Ground state of a quantum graph with two independent loops and three Dirichlet ends

The wires are AB, AL, BC, BD, DE, DG, EF, EG, GH, HI, HJ, HK, IL, AO, IO, LO of length 1. On each, the Hamiltonian is −d²/dx². At an end marked O, ψ = 0. At the vertices A to L, ψ is continuous and its outgoing slopes add up to zero. Bound the lowest level λ₁.

Bounds are rounded outwards (lower ones down, upper ones up), and the tabulated energies are rounded up. Gaps come from the printed bounds.

The total length is 16, and cutting BC, EF, HJ or HK would isolate a part from O, so rearrangement onto an interval with one free end gives λ₁ ≥ π²/1024 ≥ 0.00963.

The torsion function w solves −w″ = 1. Its vertex values, named after the vertices, obey Σ(own − neighbour's)/ℓ = Σℓ/2, summed over a vertex's wires, of lengths ℓ:

6A − 2B − 2L = 3
−2A + 6B − 2C − 2D = 3
−2B + 2C = 1
−2B + 6D − 2E − 2G = 3
−2D + 6E − 2F − 2G = 3
−2E + 2F = 1
−2D − 2E + 6G − 2H = 3
−G + 4H − I − J − K = 2
−2H + 6I − 2L = 3
−2H + 2J = 1
−2H + 2K = 1
−2A − 2I + 6L = 3

So (A, B, C, D, E, F, G, H, I, J, K, L) = (349, 673, 707, 861, 935, 969, 873, 721, 365, 755, 755, 272)/68.

wire | ℓ | w, with x from the first end | maximum | ∫w | ∫w²
AB | 1 | 349/68 + 179x/34 − x²/2 | 9.897 at B | 7.598 | 59.62
AL | 1 | 349/68 − 43x/68 − x²/2 | 5.132 at A | 4.650 | 21.73
BC | 1 | 673/68 + x − x²/2 | 10.40 at C | 10.230 | 104.68
BD | 1 | 673/68 + 111x/34 − x²/2 | 12.66 at D | 11.363 | 129.75
DE | 1 | 861/68 + 27x/17 − x²/2 | 55/4 at E | 13.289 | 176.70
DG | 1 | 861/68 + 23x/34 − x²/2 | 12.89 at x = 23/34 | 77/6 | 164.70
EF | 1 | 55/4 + x − x²/2 | 57/4 at F | 169/12 | 198.36
EG | 1 | 55/4 − 7x/17 − x²/2 | 55/4 at E | 13.377 | 179.03
GH | 1 | 873/68 − 59x/34 − x²/2 | 12.84 at G | 11.804 | 139.75
HI | 1 | 721/68 − 161x/34 − x²/2 | 10.60 at H | 8.069 | 67.39
HJ | 1 | 721/68 + x − x²/2 | 11.10 at J | 10.936 | 119.62
HK | 1 | 721/68 + x − x²/2 | 11.10 at K | 10.936 | 119.62
IL | 1 | 365/68 − 59x/68 − x²/2 | 5.368 at I | 4.767 | 22.88
AO | 1 | 349/68 − 315x/68 − x²/2 | 5.132 at A | 2.650 | 9.22
IO | 1 | 365/68 − 331x/68 − x²/2 | 5.368 at I | 2.767 | 10.06
LO | 1 | 4 − 7x/2 − x²/2 | 4 at L | 25/12 | 5.68

For a positive function, the least value of −w″/w is a lower bound (Barta), so λ₁ ≥ 1/max w ≥ 0.07017. As a trial state, w gives λ₁ ≤ ∫w/∫w² ≈ 141.44/1528.8, at most 0.09252.

A bound on λ₂ comes from the trace of the Green function. Between vertices it is the inverse R of the conductance matrix, and 136R has the lower triangle

A: 79
B: 67 167
C: 67 167 303
D: 55 131 131 207
E: 51 119 119 187 255
F: 51 119 119 187 255 391
G: 47 107 107 167 187 187 207
H: 35 71 71 107 119 119 131 167
I: 23 35 35 47 51 51 55 67 79
J: 35 71 71 107 119 119 131 167 67 303
K: 35 71 71 107 119 119 131 167 67 167 303
L: 34 34 34 34 34 34 34 34 34 34 34 68

Setting ψ = 0 at all vertices lowers no level, and reduces Σ1/λₙ by T = Σℓ(Rᵤᵤ + Rᵤᵥ + Rᵥᵥ)/3 = (313 + 181 + 637 + 505 + 649 + 581 + 901 + 649 + 505 + 313 + 637 + 637 + 181 + 79 + 79 + 68)/408 = 2305/136. It leaves the lowest levels π² and π². So 1/λ₁ ≤ T + 1/π², or λ₁ ≥ 0.05865, and 1/λ₂ ≤ T + 2/π² − 1/0.09252, or λ₂ ≥ 0.157.

With more digits, the energy of w is 141.4363/1528.795 ≈ 0.092515, and its variance is 16/1528.795 − 0.092515² ≈ 0.001907. Temple's bound is 0.092515 − 0.001907/(0.157 − 0.092515), so λ₁ ≥ 0.06294, no better than Barta's 0.07017. Each further step solves −v″ = w and replaces w by v. The table gives its energy and variance, and Temple's bound both with λ₂ ≥ 0.157 and with λ₂ ≥ 0.47, which an exact count of levels proves.

step | upper | variance | lower, with 0.157 | with 0.47 | smaller gap/upper | time so far
1 | 0.09252 | 0.001907 | 0.06294 | 0.08746 | 5.5% | <1 ms
2 | 0.090841 | 1.53×10⁻⁵ | 0.090609 | 0.090800 | 0.045% | 2 ms
3 | 0.090816846 | 2.573×10⁻⁷ | 0.09081295 | 0.09081616 | 0.00076% | 4 ms
4 | 0.0908163898 | 5.26×10⁻⁹ | 0.090816310 | 0.090816375 | 1.6×10⁻⁵% | 7 ms